A local energy with a node for a quartic single well

(a) A particle on the line has H = −d²/dx² + V with V = 2x⁴ − x/4 (ħ²/2m = 1). E₀ < E₁ < … are its levels. Bound the excited level E₁.
(b) As in (a), with V = 2x⁴ − 4x.
(c) As in (a), with V = 2x⁴ − 9x.

Bounds are rounded outwards (lower ones down, upper ones up). Gaps and percentages come from the rounded numbers as printed.

(a) Let ξ = P exp(−∫W dx) have one node. States that vanish at ξ's node form a subspace of codimension one, on which Barta's argument works on each side, so E₁ ≥ inf U with U = Hξ/ξ = V + W′ − W² + (2WP′ − P″)/P. W is chosen to cancel the pole, and primes mean d/dx.

Take P = x − 1/30 and W = 5x/3 − 1/18. Then
  2WP′ − P″ = 10x/3 − 1/9 = (10/3)(x − 1/30)
  V + W′ − W² = 2x⁴ − 25x²/9 − 7x/108 + 539/324
  U = 2x⁴ − 25x²/9 − 7x/108 + 1619/324
  U − 119/30 = 2x⁴ − 25x²/9 − 7x/108 + 1669/1620 = 2(x² − 7/10)² + (1/45)(x − 35/24)² + 43/14400 ≥ 0
so E₁ ≥ 119/30 > 3.96.

Upper bound. The eigenvalues of H on any two-dimensional subspace, its Ritz values, lie above E₀ and E₁ in turn. Take φ = e^(−x²) and the orthogonal χ = xφ. Matrix elements are taken as (g, Hh) = ∫(g′h′ + Vgh). Averaging over the normalized φ², x is Gaussian with mean 0 and variance 1/4, so ⟨x⟩ = 0, ⟨x²⟩ = 1/4, ⟨x³⟩ = 0, ⟨x⁴⟩ = 3/16, ⟨x⁵⟩ = 0 and ⟨x⁶⟩ = 15/64. Then
  (φ, Hφ) = ⟨2x⁴ + 4x² − x/4⟩ = 3/8 + 1 = 11/8
  (φ, Hχ) = ⟨2x⁵ + 4x³ − x²/4 − 2x⟩ = −1/16
  (χ, Hχ) = ⟨2x⁶ + 4x⁴ − x³/4 − 4x² + 1⟩ = 15/32 + 3/4 − 1 + 1 = 39/32
  ‖χ‖² = ⟨x²⟩ = 1/4
The Ritz values solve (E − 11/8)(E − 39/8) = 1/64, so E₀ ≤ 25/8 − √((7/4)² + 1/64) = 25/8 − √197/8 < 1.38 and E₁ ≤ 25/8 + √((7/4)² + 1/64) = 25/8 + √197/8 < 4.88.

So 3.96 ≤ E₁ ≤ 4.88, a gap of 27% of the spacing E₁ − E₀ (3.46). Numerically (uncertified) E₁ ≈ 4.787. On the same scale the lower bound misses it by 24%, and the upper by 2.7%.

(b) Take P = x − 1/2 and W = 2x − 1. Then
  2WP′ − P″ = 4x − 2 = 4(x − 1/2)
  V + W′ − W² = 2x⁴ − 4x² + 1
  U = 2x⁴ − 4x² + 5
  U − 3 = 2x⁴ − 4x² + 2 = 2(x² − 1)² ≥ 0
so E₁ ≥ 3.

Take P = x − 1/2 and W = x²/2 + 5x/3 − 23/24. Then
  2WP′ − P″ = x² + 10x/3 − 23/12 = (x + 23/6)(x − 1/2)
  V + W′ − W² = 7x⁴/4 − 5x³/3 − 131x²/72 + 7x/36 + 431/576
  U = 7x⁴/4 − 5x³/3 − 131x²/72 + 43x/36 + 2639/576
  U − 94/25 = (7/4)(x² − 10x/21 − 13/20)² + (37/630)(x + 35/37)² + 247/8325 ≥ 0
so E₁ ≥ 94/25 = 3.76.

Upper bound. Take φ = e^(−7(x − 1/3)²/6) and the orthogonal χ = (x − 1/3)φ. Averaging over the normalized φ², x is Gaussian with mean 1/3 and variance 3/14, so ⟨x⟩ = 1/3, ⟨x²⟩ = 41/126, ⟨x³⟩ = 95/378, ⟨x⁴⟩ = 4651/15876, ⟨x⁵⟩ = 14911/47628 and ⟨x⁶⟩ = 836639/2000376. Then
  (φ, Hφ) = ⟨2x⁴ + 49x²/9 − 206x/27 + 49/81⟩ = 4651/7938 + 287/162 − 206/81 + 49/81 = 1664/3969
  (φ, Hχ) = ⟨2x⁵ − 2x⁴/3 + 49x³/9 − 85x²/9 + 22x/27 + 140/243⟩ = 14911/23814 − 4651/23814 + 665/486 − 3485/1134 + 22/81 + 140/243 = −188/441
  (χ, Hχ) = ⟨2x⁶ − 4x⁵/3 + 17x⁴/3 − 304x³/27 + 44x²/27 + 452x/243 + 400/729⟩ = 836639/1000188 − 14911/35721 + 79067/47628 − 14440/5103 + 902/1701 + 452/729 + 400/729 = 17567/18522
  ‖χ‖² = ⟨x² − 2x/3 + 1/9⟩ = 41/126 − 2/9 + 1/9 = 3/14
The Ritz values solve (E − 1664/3969)(E − 17567/3969) = 70688/83349, so E₀ ≤ 19231/7938 − √((589/294)² + 70688/83349) < 0.22 and E₁ ≤ 19231/7938 + √((589/294)² + 70688/83349) < 4.63.

So 3.76 ≤ E₁ ≤ 4.63, a gap of 20% of the spacing E₁ − E₀ (4.37). Numerically (uncertified) E₁ ≈ 4.510. On the same scale the lower bounds 3.00 and 3.76 miss it by 35% and 17%, and the upper by 2.7%.

(c) Take P = x − 1 and W = 4x²/3 − 4/3. Then
  2WP′ − P″ = 8x²/3 − 8/3 = (8x/3 + 8/3)(x − 1)
  V + W′ − W² = 2x⁴/9 + 32x²/9 − 19x/3 − 16/9
  U = 2x⁴/9 + 32x²/9 − 11x/3 + 8/9
  U + 1/24 = 2x⁴/9 + 32x²/9 − 11x/3 + 67/72 = (x − 1/2)²[(2/9)(x + 1/2)² + 11/3] ≥ 0
so E₁ ≥ −1/24 > −0.05.

Upper bound. Take φ = e^(−3(x − 2/3)²/2) and the orthogonal χ = (x − 2/3)φ. Averaging over the normalized φ², x is Gaussian with mean 2/3 and variance 1/6, so ⟨x⟩ = 2/3, ⟨x²⟩ = 11/18, ⟨x³⟩ = 17/27, ⟨x⁴⟩ = 235/324, ⟨x⁵⟩ = 439/486 and ⟨x⁶⟩ = 7037/5832. Then
  (φ, Hφ) = ⟨2x⁴ + 9x² − 21x + 4⟩ = 235/162 + 11/2 − 14 + 4 = −247/81
  (φ, Hχ) = ⟨2x⁵ − 4x⁴/3 + 9x³ − 27x² + 15x − 2/3⟩ = 439/243 − 235/243 + 17/3 − 33/2 + 10 − 2/3 = −107/162
  (χ, Hχ) = ⟨2x⁶ − 8x⁵/3 + 89x⁴/9 − 33x³ + 30x² − 20x/3 + 1/9⟩ = 7037/2916 − 1756/729 + 20915/2916 − 187/9 + 55/3 − 40/9 + 1/9 = 97/243
  ‖χ‖² = ⟨x² − 4x/3 + 4/9⟩ = 11/18 − 8/9 + 4/9 = 1/6
The Ritz values solve (E + 247/81)(E − 194/81) = 11449/4374, so E₀ ≤ −53/162 − √((49/18)² + 11449/4374) < −3.49 and E₁ ≤ −53/162 + √((49/18)² + 11449/4374) < 2.84.

So −0.05 ≤ E₁ ≤ 2.84, a gap of 47% of the spacing E₁ − E₀ (6.17). Numerically (uncertified) E₁ ≈ 2.596. On the same scale the lower bound misses it by 43%, and the upper by 4.0%.